Bounding an observable with 2-RDM conditions: 7 electrons in 6 orbitals of the radical N[N]N

The radical H₄N₃ (SMILES N[N]N, with its heavy atoms numbered from the left). Bond lengths in Å: N1–N2 1.36; N1–H4 1.02. We keep 7 electrons in 6 localized ROHF/cc-pVDZ orbitals of the doublet, and freeze the other 18. Filled in the mean field: 1 = σ(N1–N2), 2 = σ(N1–H4), 3 = sp(N1). Half filled: 4 = p(N2). Empty: 5 = σ*(N1–H4), 6 = σ*(N1–N2).

H = Σ h_pq E_pq + ½ Σ (pq|rs)(E_pq E_rs − δ_qr E_ps), where E_pq = a_p†a_q + b_p†b_q, and a and b annihilate up and down electrons. Our bounds are for this finite model, defined by these rounded integrals, with h_pq = h_qp, (pq|rs) = (qp|rs) = (rs|pq) and all others zero. Repulsion integrals under 15 were replaced by their mean field. All energies are in millihartree.
h11 = −4194, h22 = −3825, h33 = −3555, h44 = −2668, h55 = −2722, h66 = −3095, h12 = −198, h13 = −142, h15 = −8, h16 = −306, h23 = −117, h24 = 25, h25 = −566, h26 = −97, h34 = −124, h35 = −8, h36 = −58, h45 = −1, h46 = 4, h56 = 12
(11|11) = 803, (11|22) = 471, (11|33) = 535, (11|44) = 519, (11|55) = 446, (11|66) = 727, (22|22) = 769, (22|33) = 518, (22|44) = 312, (22|55) = 675, (22|66) = 472, (33|33) = 662, (33|44) = 372, (33|55) = 489, (33|66) = 533, (44|44) = 586, (44|55) = 299, (44|66) = 535, (55|55) = 657, (55|66) = 450, (66|66) = 723
(12|12) = 21, (13|13) = 41, (14|14) = 26, (15|15) = 18, (16|16) = 187, (23|23) = 38, (25|25) = 165, (26|26) = 25, (34|34) = 60, (35|35) = 26, (36|36) = 31, (46|46) = 31, (56|56) = 23
(11|12) = 32, (11|13) = 15, (11|23) = −16, (11|25) = 114, (11|26) = 38, (11|34) = −17, (11|35) = −18, (11|36) = 30, (11|45) = −16, (22|12) = 18, (22|15) = 27, (22|16) = 116, (22|23) = 21, (22|24) = −27, (22|25) = 57, (22|34) = 72, (22|35) = 22, (22|36) = −19, (22|45) = 17, (33|13) = 34, (33|15) = −15, (33|16) = 108, (33|23) = 34, (33|25) = 130, (33|34) = 91, (33|36) = 18, (33|56) = −29, (44|16) = −112, (44|24) = 19, (44|25) = 45, (44|26) = 21, (44|34) = −75, (44|36) = 17, (44|45) = −22, (55|15) = 20, (55|16) = 109, (55|23) = 15, (55|24) = −24, (55|25) = 21, (55|34) = 66, (55|35) = 16, (55|45) = 18, (66|12) = 20, (66|15) = −16, (66|25) = 122, (66|26) = 27, (66|36) = 23, (66|45) = −17
(12|25) = 16, (12|26) = 20, (12|56) = 15, (13|36) = 23, (13|46) = 22, (14|46) = −25, (15|56) = 17, (16|25) = 53, (16|34) = 74, (23|34) = 17, (23|35) = 24, (25|34) = 26, (26|56) = 19

We want two-sided bounds on A = m2n5, a charge correlation of σ(N1–H4) and σ*(N1–H4), in the lowest doublet. Which conditions matter for it? The variational 2-RDM (two-electron reduced density matrix) lower bound, or bootstrap, is a semidefinite program. Its unknowns are the one- and two-body moments (expectation values), and it minimizes ⟨H⟩ under conditions that the true state meets. The moments that it finds, the minimizer, need not be those of any state. They can be taken real, and averaged over spin rotations. For an open shell, averaging over rotations makes the program smaller but the bound weaker. We start with the sum rules ⟨N⟩ = 7, ⟨E_pq N⟩ = 7⟨E_pq⟩ and ⟨S²⟩ = ¾, and with ⟨O†O⟩ ≥ 0 for every O that removes two electrons (the P condition), adds two (Q) or moves one (G). To bound A, we minimize ⟨A⟩ or ⟨−A⟩ instead, with the ceiling ⟨H⟩ ≤ −15409.82, which is just above the energy of the trial state. At each step we try further conditions, going on to larger ones, up to a limit, if none gains much. We shortlist them by their results, and from that list keep the cheapest that narrows the range at least three quarters as much as the best. Tables also give the gain in the energy bound.

For orbital 1, say, α1 = a1†a1, β1 = b1†b1, α1′ = 1 − α1, n1 = E11, m1 = 2 − n1, q1 = n1 − 1, S1 is its spin, and s1 and d1 project on single and double occupation. A configuration lists the number of electrons in each orbital. We compare with a trial state, here the lowest doublet eigenvector, at −15409.827. Its main configurations, with their weights rounded down, are 222100 97.4%, 202120 0.72%, 022102 0.67%, 121201 0.42%, 221200 0.24%, 112111 0.13%. Numbers are computed in floating point unless they are called proved. Proved bounds are rounded outwards. Unproved energies and gains can be off by 1 in their last digit, as we round them so that they add up. Working uses the printed numbers, an expectation value given without working uses the unrounded moments, and a 0 may be a small number rounded.

The trial state has ⟨A⟩ = 0.0316. Adding λA to H, made Hermitian, would change its energy by λ⟨A⟩ − ½χλ² to second order, with χ = 0.129 per hartree. So actual states with a small extra energy g can shift ⟨A⟩ by about √(2χg). P, Q and G bound the energy by −15414.671, which is g = 4.851 below the ceiling, and that suggests a range of ±0.0354. Diagonalizing H + λA for all λ shows that actual doublet states within that g shift it by −0.0251 and +0.0456 at most.

Step 1. The range is 0.0085 to 0.0828, a width of 0.0743. We always look at the end that is further from the trial state's value. Here that is the upper end, the minimizer of ⟨−A⟩. We show a few of the moments, rounded, in units of 10⁻⁴. We mostly pick ones that differ a lot from the trial state's, or that A or a test below depends on.
moment | meaning | trial state | minimizer
d6 | σ*(N1–N2) doubly occupied | 73 | 112
m2 | holes in σ(N1–H4) | 170 | 421
n5 | electrons in σ*(N1–H4) | 173 | 440
m2n5 | holes in σ(N1–H4) times electrons in σ*(N1–H4) | 316 | 828
q4n6 | excess electrons in p(N2) times electrons in σ*(N1–N2) | 44 | −15
E32 | an electron from σ(N1–H4) to sp(N1) | 15 | 38
E52² | a pair from σ(N1–H4) to σ*(N1–H4) | −1708 | −2715
Against the trial state, the minimizer changes the terms of H that move no electrons by +30.46. Among the others, it saves most on moving a pair from σ(N1–H4) to σ*(N1–H4) (−16.62).

In the first two steps we search separately for broken equations ⟨[H, E_pq]⟩ = 0, and may reserve a numbered test for one of them, even if other kinds of test promise more. To find the other numbered tests, we scan thousands of simple inequalities at the minimizer, and pick a few that it breaks, favouring short ones with a large estimated gain.

(1) An eigenstate's energy doesn't change to first order when sp(N1) is rotated into σ(N1–H4), so ⟨[H, E23]⟩ = 0. We write out the commutator's largest terms, with the moments as plain numbers, and add the others last.
⟨[H, E23]⟩ = ⟨−94 m2 + 139 E52E53 − 331 E32 + 15 m2n5 + 186 E32n5 + 94 m3 − 19 E43 + …⟩ = −94(0.0421) + 139(0.0174) − 331(0.0038) + 15(0.0828) + 186(0.0067) + 94(0.0117) − 19(−0.054) + (−2.93) ≈ −1.11, which is impossible.

(2) W = 2 S1·S6 + S4·S6 vanishes unless σ*(N1–N2) has an unpaired electron. If only orbital 1 has one too, W ≥ −3/2, and if only 4 has, W ≥ −¾. If both have, W is ¾ in the quartet and −¾ ± ½√3 in the doublets. So, rounding down, W ≥ −(13/8) s6.
⟨(13/8) s6 + 2 S1·S6 + S4·S6⟩ = (13/8)(40) + 2(−40) + (−26) = −41, which is impossible. The trial state gives 27.6.

(3) X = α4 + β4 + α6 − α3′ − 1 takes integer values, so X(X − 1) ≥ 0.
⟨½X(X − 1)⟩ = ⟨1 + 2 α3′ − α4 − β4 − α6 − α3′α4 − α3′β4 − α3′α6 + α4β4 + α4α6 + β4α6⟩ = 10000 + 2(59) − 5043 − 5043 − 132 − 56 − 49 − 27 + 89 + 54 + 71 = −18, which is impossible. The trial state gives 14.3.

Erdahl's T1 condition is ⟨O†O + OO†⟩ ≥ 0 for any sum O of products of three annihilators. The three-body terms cancel. T2 is like T1, but for products of a creator followed by two annihilators. Braces limit O to some orbitals. Three sets in braces give the orbitals for each of O's three factors. Doublet or quartet limits O to that spin. We can ask that a few orbitals have a positive reduced density matrix, with only the electron numbers and spins that the other orbitals can complete. Its higher moments are new unknowns, shared with any other condition on those orbitals. The Brillouin conditions are ⟨[H, E_pq]⟩ = 0, which holds in any eigenstate. The stability condition is ⟨[O†, [H, O]]⟩ ≥ 0 for every combination O of the E_pq, which keeps N and S and so can't lower the energy.
A condition's cost is its number of Lagrange multipliers: one for an equation or inequality, and r(r + 1)/2 for each spin block with r rows, which makes 2034 for P, Q and G.
To search for good orbitals for a type of condition, we estimate the gains of many choices for the end that we look at, solve with up to three of the most promising, and list the best for that end. Other candidates may just take the orbitals of a numbered test. In all we solve with 12 conditions, and list 10.
condition | cost | energy gain | least ⟨A⟩ | greatest ⟨A⟩ | width
(2) alone | 1 | 0.127 | 0.0086 | 0.0820 | 0.0734
(1) alone | 1 | 0.000 | 0.0085 | 0.0826 | 0.0741
Brillouin conditions | 15 | 0.000 | 0.0085 | 0.0824 | 0.0739
(3) for every choice of orbitals | 60 | 0.147 | 0.0086 | 0.0821 | 0.0735
density matrix of {1,4,6} | 104 | 1.903 | 0.0126 | 0.0706 | 0.0580
density matrix of {3,4,6} | 104 | 0.508 | 0.0093 | 0.0801 | 0.0708
quartet T1 | 210 | 0.363 | 0.0088 | 0.0806 | 0.0718
quartet T2 on {1,2,5,6} | 300 | 0.875 | 0.0094 | 0.0766 | 0.0672
T1 on {1,6}{1,2,4}{1,2,3,4} | 396 | 1.083 | 0.0105 | 0.0757 | 0.0652
stability condition | 666 | 0.000 | 0.0085 | 0.0828 | 0.0743
The Brillouin conditions close 0% of the energy gap, and 1% of the range. We keep the density matrix of {1,4,6}.

Step 2. We look at the upper end, the minimizer of ⟨−A⟩.
moment | meaning | trial state | minimizer
m2 | holes in σ(N1–H4) | 170 | 363
n5 | electrons in σ*(N1–H4) | 173 | 381
m1n5 | holes in σ(N1–N2) times electrons in σ*(N1–H4) | 22 | 109
m2n5 | holes in σ(N1–H4) times electrons in σ*(N1–H4) | 316 | 706
E52² | a pair from σ(N1–H4) to σ*(N1–H4) | −1708 | −2515

(4) X = α1′ + α2′ − α5 takes integer values, so X(X − 1) ≥ 0.
⟨½X(X − 1)⟩ = ⟨α5 + α1′α2′ − α1′α5 − α2′α5⟩ = 190 + 10 − 26 − 179 = −5, which is impossible. The trial state gives 2.3.

(5) This tests the amplitude for moving a pair from σ*(N1–H4) to σ*(N1–N2) with the T2 operators u = a6†a2a5 and v = b5†a2b6, writing (u,v) for ⟨u†v + vu†⟩.
(u,u) = ⟨α2α5α6′ + α2′α5′α6⟩ = ⟨α5 − α2′α5 + α2′α6 − α5α6⟩ = 190 − 179 + 28 − 42 = −3, which is already impossible
(v,v) = ⟨α2β5′β6 + α2′β5β6′⟩ = ⟨β6 + α2′β5 − α2′β6 − β5β6⟩ = 128 + 174 − 30 − 42 = 230
(u,v) = ⟨a6†b6†b5a5⟩ = 59
For O = 5u − v, (O,O) = 25(−3) + 230 − 10(59) = −435, which is impossible. The trial state gives 130.

We solve with 24 conditions, and list 10. From a long list like this one we also drop some at random, but never the best of all for that end.
condition | cost | energy gain | least ⟨A⟩ | greatest ⟨A⟩ | width
(5) alone | 1 | 0.146 | 0.0127 | 0.0694 | 0.0567
Brillouin conditions | 15 | 0.023 | 0.0126 | 0.0703 | 0.0577
(4) for every choice of orbitals | 20 | 0.024 | 0.0126 | 0.0704 | 0.0578
quartet T1 on {1,2,3,5,6} | 55 | 0.135 | 0.0128 | 0.0696 | 0.0568
T1 on {1,2,3,5} | 220 | 0.281 | 0.0128 | 0.0676 | 0.0548
T2 on {2,5,6} | 423 | 0.268 | 0.0130 | 0.0685 | 0.0555
T2 on {5,6}†{5,6}{1,2,3,5} | 570 | 0.409 | 0.0132 | 0.0671 | 0.0539
density matrix of {1,2,5,6} | 846 | 1.414 | 0.0160 | 0.0570 | 0.0410
T1 on {1,2,3,5,6} | 875 | 0.822 | 0.0141 | 0.0627 | 0.0486
T2 on {1,5,6}†{1,2,5}{2,5,6} | 1074 | 0.605 | 0.0135 | 0.0649 | 0.0514
We keep the density matrix of {1,2,5,6}.

Step 3. We look at the upper end, the minimizer of ⟨−A⟩.
moment | meaning | trial state | minimizer
d5 | σ*(N1–H4) doubly occupied | 78 | 146
m2 | holes in σ(N1–H4) | 170 | 300
n5 | electrons in σ*(N1–H4) | 173 | 318
m2n5 | holes in σ(N1–H4) times electrons in σ*(N1–H4) | 316 | 570
E52² | a pair from σ(N1–H4) to σ*(N1–H4) | −1708 | −2292

(6) This tests the amplitude for moving an electron from p(N2) to σ*(N1–H4) with the T2 operators u = b4†a2a5, v = b5†a2a5 and w = b2†a2a5.
(u,u) = ⟨α2β4′α5 + α2′β4α5′⟩ = ⟨α5 + α2′β4 − α2′α5 − β4α5⟩ = 159 + 86 − 147 − 89 = 9
(v,v) = ⟨α2α5β5′ + α2′α5′β5⟩ = ⟨α5 − α2′α5 + α2′β5 − α5β5⟩ = 159 − 147 + 138 − 146 = 4
(w,w) = ⟨α2β2′α5 + α2′β2α5′⟩ = ⟨α2′ − α2′β2′ − α2′α5 + β2′α5⟩ = 150 − 135 − 147 + 138 = 6
(u,v) = ⟨b5†b4α2′ − b5†b4α5⟩ = 5 − (−7) = 12
(u,w) = ⟨b4†b2α2′ − b4†b2α5⟩ = −1 − 7 = −8
(v,w) = ⟨b5†b2α2′ − b5†b2α5⟩ = 3 − 4 = −1
For O = 2u − 2v + w, (O,O) = 4(9) + 4(4) + 6 − 8(12) + 4(−8) − 4(−1) = −66, which is impossible. The trial state gives 11.7.

(7) X = β4 + α5 − α2′ − β3′ takes integer values, so X(X − 1) ≥ 0.
⟨½X(X − 1)⟩ = ⟨α2′ + β3′ + α2′β3′ − α2′β4 − α2′α5 − β3′β4 − β3′α5 + β4α5⟩ = 150 + 54 + 7 − 86 − 147 − 52 − 17 + 89 = −2, which is impossible. The trial state gives 3.3.

T2′ extends T2 by letting each of its two squares add its own single annihilators, on any of the same orbitals, to O.
We solve with 19 conditions, and list 10.
condition | cost | energy gain | least ⟨A⟩ | greatest ⟨A⟩ | width
(7) alone | 1 | 0.007 | 0.0161 | 0.0570 | 0.0409
Brillouin conditions | 15 | 0.057 | 0.0162 | 0.0560 | 0.0398
T2 on {2,4,5}†{2}{5} | 27 | 0.028 | 0.0161 | 0.0565 | 0.0404
T2′ on {2,4,5}†{5}{2,4,5} | 252 | 0.054 | 0.0161 | 0.0562 | 0.0401
T2 on {2,4,5} | 423 | 0.094 | 0.0163 | 0.0558 | 0.0395
doublet T1 on {4,5}{2,3,4}{1,2,3,5,6} | 820 | 0.196 | 0.0166 | 0.0545 | 0.0379
density matrix of {2,3,4,5} | 846 | 0.384 | 0.0175 | 0.0527 | 0.0352
T1 on {1,2,3,4,5} | 875 | 0.189 | 0.0166 | 0.0545 | 0.0379
density matrices of {1,3,4,6} and {2,3,4,5} | 1692 | 0.639 | 0.0192 | 0.0503 | 0.0311
doublet T1 | 2485 | 0.538 | 0.0183 | 0.0507 | 0.0324
We keep the density matrices of {1,3,4,6} and {2,3,4,5}.

Step 4. We look at the upper end, the minimizer of ⟨−A⟩.
moment | meaning | trial state | minimizer
m2 | holes in σ(N1–H4) | 170 | 266
n5 | electrons in σ*(N1–H4) | 173 | 275
m2n5 | holes in σ(N1–H4) times electrons in σ*(N1–H4) | 316 | 503
E52² | a pair from σ(N1–H4) to σ*(N1–H4) | −1708 | −2155
E61E43 | electrons from σ(N1–N2) to σ*(N1–N2) and from sp(N1) to p(N2) | −924 | −973

A triangle inequality says that the probabilities of an occupation pattern on three spin orbitals and of its opposite have a nonnegative sum.
We solve with 15 conditions, and list 9.
condition | cost | energy gain | least ⟨A⟩ | greatest ⟨A⟩ | width
Brillouin conditions | 15 | 0.040 | 0.0194 | 0.0496 | 0.0302
T1 on {1,2,3,6} | 220 | 0.012 | 0.0192 | 0.0499 | 0.0307
doublet T2 on {2,4}†{5,6}{1,2,3} | 300 | 0.000 | 0.0192 | 0.0503 | 0.0311
all triangle inequalities | 440 | 0.000 | 0.0192 | 0.0503 | 0.0311
quartet T2 on {1,2,3,5,6} | 1275 | 0.073 | 0.0198 | 0.0496 | 0.0298
all of T1 | 2695 | 0.175 | 0.0202 | 0.0477 | 0.0275
T2 on {1,2,3,5,6}†{1,2}{1,3,5,6} | 3480 | 0.026 | 0.0194 | 0.0501 | 0.0307
doublet T2 on {1,2,5,6}†{2,5,6}{1,2,3,5,6} | 3570 | 0.025 | 0.0194 | 0.0500 | 0.0306
T2′ on {1,2,3,5,6}†{1,2,3,5}{1,2,3,6} | 9150 | 0.146 | 0.0201 | 0.0484 | 0.0283
We keep all of T1.

For comparison, we add whole conditions to P, Q and G in place of ours.
condition | cost | energy gap | width | width with the Brillouin conditions too
all of T1 | 2695 | 1.633 | 0.0416 | 0.0415
all of T2′ | 30201 | 0.130 | 0.0119 | 0.0119

For the member of the multiplet with Sz = S, which S₊ annihilates, instead of the average over rotations, P, Q and G alone would cost 5772 and leave an energy gap of 1.809.

For the conditions that we kept, the Lagrange multipliers write A and −A as constants plus terms with nonnegative expectation values (sum-of-squares certificates, too long to print). Rounding them and the trial state, checking in exact arithmetic and rounding the result outwards proves 0.0201 ≤ ⟨A⟩ ≤ 0.0478.